Onsager's bound for At³⁴⁺

In atomic units and in the continuum, 51 electrons around a fixed charge 85 have H = Σ (pᵢ²/2 − 85/rᵢ) + Σ 1/rᵢⱼ, with 1275 pairs. Bound the lowest energy E.

Final and intermediate bounds are rounded outwards (lower ones down, upper ones up), with their coefficients rounded in the safe direction. Gaps and percentages come from the printed numbers.

1. Bare shells. The repulsion is positive and can be dropped. The levels −7225/(2n²), with 2n² places each, fill as 2, 8, 18, 23, so E ≥ −(7225/2)·(2 + 8/4 + 18/9 + 23/16) = −859775/32 ≥ −26870.

2. Screened shells. Let v = δ/(e^(δr) − 1). Lowering the centrifugal 1/r² to v² + δv makes −85v solvable (Eckart), with levels −(85/n − nδ/2)²/2 for all ℓ < n. Once n²δ ≥ 170 a level counts as 0, which is higher. Their filled sum is at least
S = −(85 − δ/2)² − 4(85/2 − δ)² − 9(85/3 − 3δ/2)² − (23/2)(85/4 − 2δ)² = −859775/32 + 4335δ/2 − 141δ²/2.
A cloud with potential Q(1/r − v) turns p²/2 − 85/r into Q/85 of the screened operator plus 1 − Q/85 of the bare one, and each is filled separately.

3. One kernel for everything. The kernel w = 1/r − v has a positive Fourier transform (Mathieu's inequality), and w(0) = δ/2. So the w-energy of 51 unit charges and a central −Q, self-energies included, isn't negative: Σ 1/rᵢⱼ ≥ QΣ w(rᵢ) − (51 + Q²)δ/4. Here and below, the rows show the best Q from a scan of integers, and a few others.
Q = 25: E ≥ (5/17)S − (12/17)·26870 − (51/4 + 625/4)δ ≥ −26870 + 468.5δ − 20.74δ², at least −24230 for δ = 11.
Q = 35: E ≥ (7/17)S − (10/17)·26870 − (51/4 + 1225/4)δ ≥ −26870 + 573.5δ − 29.03δ², at least −24040 for δ = 9.9.
Q = 51: E ≥ (3/5)S − (2/5)·26870 − (51/4 + 2601/4)δ ≥ −26870 + 637.5δ − 42.3δ², at least −24470 for δ = 7.5.

4. Onsager's inequality. The kernel (1 − e^(−μr))/r < 1/r is positive definite, and completing its square about a potential u(r)/r with u(0) = 0 gives Σ 1/rᵢⱼ ≥ Σ u(rᵢ)/rᵢ − ½∫(u′² + u″²/μ²)dr − 51μ/2. For u = Q(1 − rv) the integral term is Q²(δ + δ³/(5μ²))(15 − π²)/36, and (15 − π²)/36 < 1/7. The best μ/δ is near (4Q²/1785)^(1/3).
Q = 25, μ = 1.1δ: E ≥ (5/17)S − (12/17)·26870 − (625/7 + 625/(35·1.1²) + 51·1.1/2)δ ≥ −26870 + 505.4δ − 20.74δ², at least −23800 for δ = 12.
Q = 38, μ = 1.5δ: E ≥ (38/85)S − (47/85)·26870 − (1444/7 + 1444/(35·1.5²) + 51·1.5/2)δ ≥ −26870 + 706.1δ − 31.52δ², at least −22920 for δ = 11.
Q = 51, μ = 1.8δ: E ≥ (3/5)S − (2/5)·26870 − (2601/7 + 2601/(35·1.8²) + 51·1.8/2)δ ≥ −26870 + 860.0δ − 42.3δ², at least −22500 for δ = 10.
Q = 58, μ = 2δ: E ≥ (58/85)S − (27/85)·26870 − (3364/7 + 3364/(35·2²) + 51·2/2)δ ≥ −26870 + 923.4δ − 48.11δ², at least −22440 for δ = 9.6.

5. A trial state. For this bound, take the filling 1s² 2p⁶ 2s² 3d¹⁰ 3s² 3p⁶ 4f¹⁴ 4s² 4p⁶ 4d¹, which needn't be the atom's own. Average over determinants and drop exchange. By Newton's theorem each pair repels by at most ⟨1/r⟩ of its later member, so each subshell sees a point charge Z* and can be hydrogenic. Within a nodeless one there is a further factor 1 − C(4n, 2n)/16ⁿ, at most 5/8 for 1s, 0.73 for 2p, 0.78 for 3d and 0.81 for 4f. Some combination of hydrogenic 3d and 4d is orthogonal to the 3d already chosen, and serves as 4d with energy at most −Z*²/32; likewise for 2s, 3s, 3p, 4s and 4p.
1s²: Z* = 85 − 5/16 = 84.6875, energy −2·84.6875²/2 ≤ −7171
2p⁶: Z* = 85 − 2 − 2.5·0.73 = 81.175, energy −6·81.175²/8 ≤ −4942
2s²: Z* = 85 − 8 − 0.5 = 76.5, energy −2·76.5²/8 ≤ −1463
3d¹⁰: Z* = 85 − 10 − 4.5·0.78 = 71.49, energy −10·71.49²/18 ≤ −2839
3s²: Z* = 85 − 20 − 0.5 = 64.5, energy −2·64.5²/18 ≤ −462
3p⁶: Z* = 85 − 22 − 2.5 = 60.5, energy −6·60.5²/18 ≤ −1220
4f¹⁴: Z* = 85 − 28 − 6.5·0.81 = 51.735, energy −14·51.735²/32 ≤ −1170
4s²: Z* = 85 − 42 − 0.5 = 42.5, energy −2·42.5²/32 ≤ −112
4p⁶: Z* = 85 − 44 − 2.5 = 38.5, energy −6·38.5²/32 ≤ −277
4d¹: Z* = 85 − 50 = 35, energy −35²/32 ≤ −38
The sum is −19694, and rounding up, E ≤ −19690.

Result: −22440 ≤ E ≤ −19690. Relative to the trial state's total binding, 19690, the gaps are 36.5% (no repulsion), 22.1% (Onsager, one kernel) and 14.0% (Onsager). Screening with Q = 58 closes 61.7% of the first gap.

Uncertified slack: at Q = 58 and δ = 9.6 the true one-particle levels are 1s² −3342, 2s² −656, 2p⁶ −651, 3s² −192, 3p⁶ −188, 3d¹⁰ −178, 4s² −65, 4p⁶ −62, 4d¹⁰ −55, 4f⁵ −44. They sum to about −16466, against (58/85)S − (27/85)·26870 ≈ −17104, so step 2 loses 638. A numerical mean field with exchange gives −20655, which is 965 below the trial bound. That leaves 1147 of the gap 2750 to Onsager's step and that estimate's own error.

Second case. Onsager's bound for Bh⁵⁶⁺. 51 electrons around a fixed charge 107 have H = Σ (pᵢ²/2 − 107/rᵢ) + Σ 1/rᵢⱼ, with 1275 pairs.

1. Bare shells. The levels −11449/(2n²), with 2n² places each, fill as 2, 8, 18, 23, so E ≥ −(11449/2)·(2 + 8/4 + 18/9 + 23/16) ≥ −42580.

2. Screened shells. Their filled sum is at least
S = −(107 − δ/2)² − 4(107/2 − δ)² − 9(107/3 − 3δ/2)² − (23/2)(107/4 − 2δ)² = −1362431/32 + 5457δ/2 − 141δ²/2.

3. Onsager's inequality. The kernel (1 − e^(−μr))/r < 1/r is positive definite, and completing its square about a potential u(r)/r with u(0) = 0 gives Σ 1/rᵢⱼ ≥ Σ u(rᵢ)/rᵢ − ½∫(u′² + u″²/μ²)dr − 51μ/2. The best μ/δ is near (4Q²/1785)^(1/3).
Q = 25, μ = 1.1δ: E ≥ (25/107)S − (82/107)·42580 − (625/7 + 625/(35·1.1²) + 51·1.1/2)δ ≥ −42580 + 505.4δ − 16.48δ², at least −38710 for δ = 15.
Q = 38, μ = 1.5δ: E ≥ (38/107)S − (69/107)·42580 − (1444/7 + 1444/(35·1.5²) + 51·1.5/2)δ ≥ −42580 + 706.1δ − 25.04δ², at least −37610 for δ = 14.
Q = 51, μ = 1.8δ: E ≥ (51/107)S − (56/107)·42580 − (2601/7 + 2601/(35·1.8²) + 51·1.8/2)δ ≥ −42580 + 860.0δ − 33.61δ², at least −37090 for δ = 13.
Q = 58, μ = 2δ: E ≥ (58/107)S − (49/107)·42580 − (3364/7 + 3364/(35·2²) + 51·2/2)δ ≥ −42580 + 923.4δ − 38.22δ², at least −37010 for δ = 12.

4. A trial state.
1s²: Z* = 107 − 5/16 = 106.6875, energy −2·106.6875²/2 ≤ −11382
2p⁶: Z* = 107 − 2 − 2.5·0.73 = 103.175, energy −6·103.175²/8 ≤ −7983
2s²: Z* = 107 − 8 − 0.5 = 98.5, energy −2·98.5²/8 ≤ −2425
3d¹⁰: Z* = 107 − 10 − 4.5·0.78 = 93.49, energy −10·93.49²/18 ≤ −4855
3s²: Z* = 107 − 20 − 0.5 = 86.5, energy −2·86.5²/18 ≤ −831
3p⁶: Z* = 107 − 22 − 2.5 = 82.5, energy −6·82.5²/18 ≤ −2268
4f¹⁴: Z* = 107 − 28 − 6.5·0.81 = 73.735, energy −14·73.735²/32 ≤ −2378
4s²: Z* = 107 − 42 − 0.5 = 64.5, energy −2·64.5²/32 ≤ −260
4p⁶: Z* = 107 − 44 − 2.5 = 60.5, energy −6·60.5²/32 ≤ −686
4d¹: Z* = 107 − 50 = 57, energy −57²/32 ≤ −101
The sum is −33169, and rounding up, E ≤ −33160.

Result: −37010 ≤ E ≤ −33160. Relative to the trial state's total binding, 33160, the gaps are 28.4% (no repulsion) and 11.6% (Onsager). Screening with Q = 58 closes 59.1% of the first gap.

Uncertified slack: at Q = 58 and δ = 12 the true one-particle levels are 1s² −5386, 2s² −1122, 2p⁶ −1116, 3s² −374, 3p⁶ −368, 3d¹⁰ −356, 4s² −154, 4p⁶ −149, 4d¹⁰ −140, 4f⁵ −126. They sum to about −29460, against (58/107)S − (49/107)·42580 ≈ −30333, so step 2 loses 873. A numerical mean field with exchange gives −34535, which is 1375 below the trial bound. That leaves 1602 of the gap 3850 to Onsager's step and that estimate's own error.